Delsarte–Yudin bounds for 67 quaternionic lines on ℍP² with the Riesz repulsion 1/√r

N = 67 lines in quaternionic 3-space act as classical particles. Unit vectors x and y have the distance r = √(1 − |⟨x,y⟩|²). The energy E sums 1/√r over all 2211 pairs, and E₀ is its minimum.

Bounds are rounded outwards (lower ones down, upper ones up). Gaps come from the printed bounds, and shares of the gap are rounded so that they add up.

With t = |⟨x,y⟩|², a pair has f(t) = 1/(1 − t)^(1/4). The zonal polynomials of ℍP² are P₁ = (3t − 1)/2, P₂ = (28t² − 21t + 3)/10, P₃ = (30t³ − 36t² + 12t − 1)/5, P₄ = (99t⁴ − 165t³ + 90t² − 18t + 1)/7, … By the addition theorem, each structure factor S_k = 1 + (2/67) Σ_pairs P_k(t) is a sum of squares. For h = Σ c_k P_k,
E = 2244.5 c₀ − 33.5 h(1) + Σ_pairs (f − h) + 33.5 Σ_(k≥1) c_k S_k,
so E₀ ≥ 2244.5 c₀ − 33.5 h(1) if h ≤ f and c₁, c₂, … ≥ 0.

Where should h touch f? The uniform moments are ⟨t^j⟩ = 1/3, 1/7, 1/14, 5/126, … If S₁ to S_m vanished, a particle's 66 partners would have Σ t^j = 67⟨t^j⟩ − 1 = 64/3, 60/7, 53/14, 209/126, … up to j = m. Rule m, the Gauss or Radau quadrature for these sums, puts w partners at each root t of a polynomial. As f's derivatives are nonnegative, its Hermite interpolant there is an h ≤ f. Each has c_k ≥ 0, and proves E₀ ≥ 33.5 Σ w f. The last column is the rule's own 1 + Σ w P_(m+1)(t), which no real configuration can make negative. All entries are calculated from the unrounded t and w.
m | polynomial | t (w) | f(t) | lower bound | S_(m+1)
1 | 99t − 32 | 0.323 (66) | 1.103 | 2437.6 | −4.7
2 | t(112t − 45) | 0 (12.9), 0.402 (53.1) | 1.000, 1.137 | 2454.80 | −2.1
3 | 728t² − 441t + 48 | 0.142 (28.82), 0.464 (37.18) | 1.039, 1.168 | 2458.571 | 0.98
At m = 4, the rule has a root outside (0, 1). Rule 3 has S₅ = 1.9, S₆ = 0.55, S₇ = 0.79, S₈ = 1.3, S₉ = 0.96, and nothing negative up to k = 16, so by duality those degrees add nothing.

For an explicit h of degree 3, round the nodes to 0.15, 0.15, 0.45, 0.45 (doubled where h is tangent). Calculated unrounded and shown to 6 decimals, f's divided differences are
order 0: 1.041466, 1.041466, 1.161206, 1.161206
order 1: 0.306314, 0.399132, 0.527821
order 2: 0.309396, 0.428962
order 3: 0.398552
h = 1.041466 + 0.306314(t − 0.15) + 0.309396(t − 0.15)² + 0.398552(t − 0.15)²(t − 0.45)
= 0.998445 + 0.276267t + 0.010482t² + 0.398552t³
= 1.1205 + 0.32227 P₁ + 0.174552 P₂ + 0.066425 P₃.
Here f − h = (t − 0.15)²(t − 0.45)² f⁽⁴⁾(ξ)/24 ≥ 0, h(1) = 1.68375 and E₀ ≥ 2458.55.

The best of 314 numerical descents has, numerically, 67 inequivalent sites, with t from 0.012 to 0.553. Its verified energy gives 2458.571 ≤ E₀ ≤ 2458.911. Random positions average 2482.53, so the correlation energy (the amount that the upper bound saves) is 23.62. Relative to the correlation energy, the gap is 90% at degree 1, 17% at 2 and 1.4% at 3.

Of the remaining gap of 0.340, Σ (f − h) supplies 88.2% (all shares are uncertified, and from unrounded values). Here the trial's pairs are assigned to the relaxed optimum's nearest shell in t:
r | partners, relaxed | partners, trial | share of gap
0.732 | 37.2 | 37.01 | 51.3%
0.926 | 28.8 | 28.99 | 36.9%
The S_k supply 11.8%. Forbidding P_k at degree 3 adds the last column to the relative gap. A 0 means zero within the solvers' tolerance.
k | c_k | relaxed S_k | trial S_k | share of gap | loss
1 | 0.323 | 0 | 4.2×10⁻⁶ | under 0.1% | 772%
2 | 0.177 | 0 | 0.00050 | 0.9% | 88%
3 | 0.0680 | 0 | 0.016 | 10.9% | 16%

No slack term can exceed the gap, so a ground state has every r ≥ 0.26 (by interval bounds on the last f − h; the trial's least is 0.669) and S₁ ≤ 0.340/(33.5c₁) ≤ 0.032.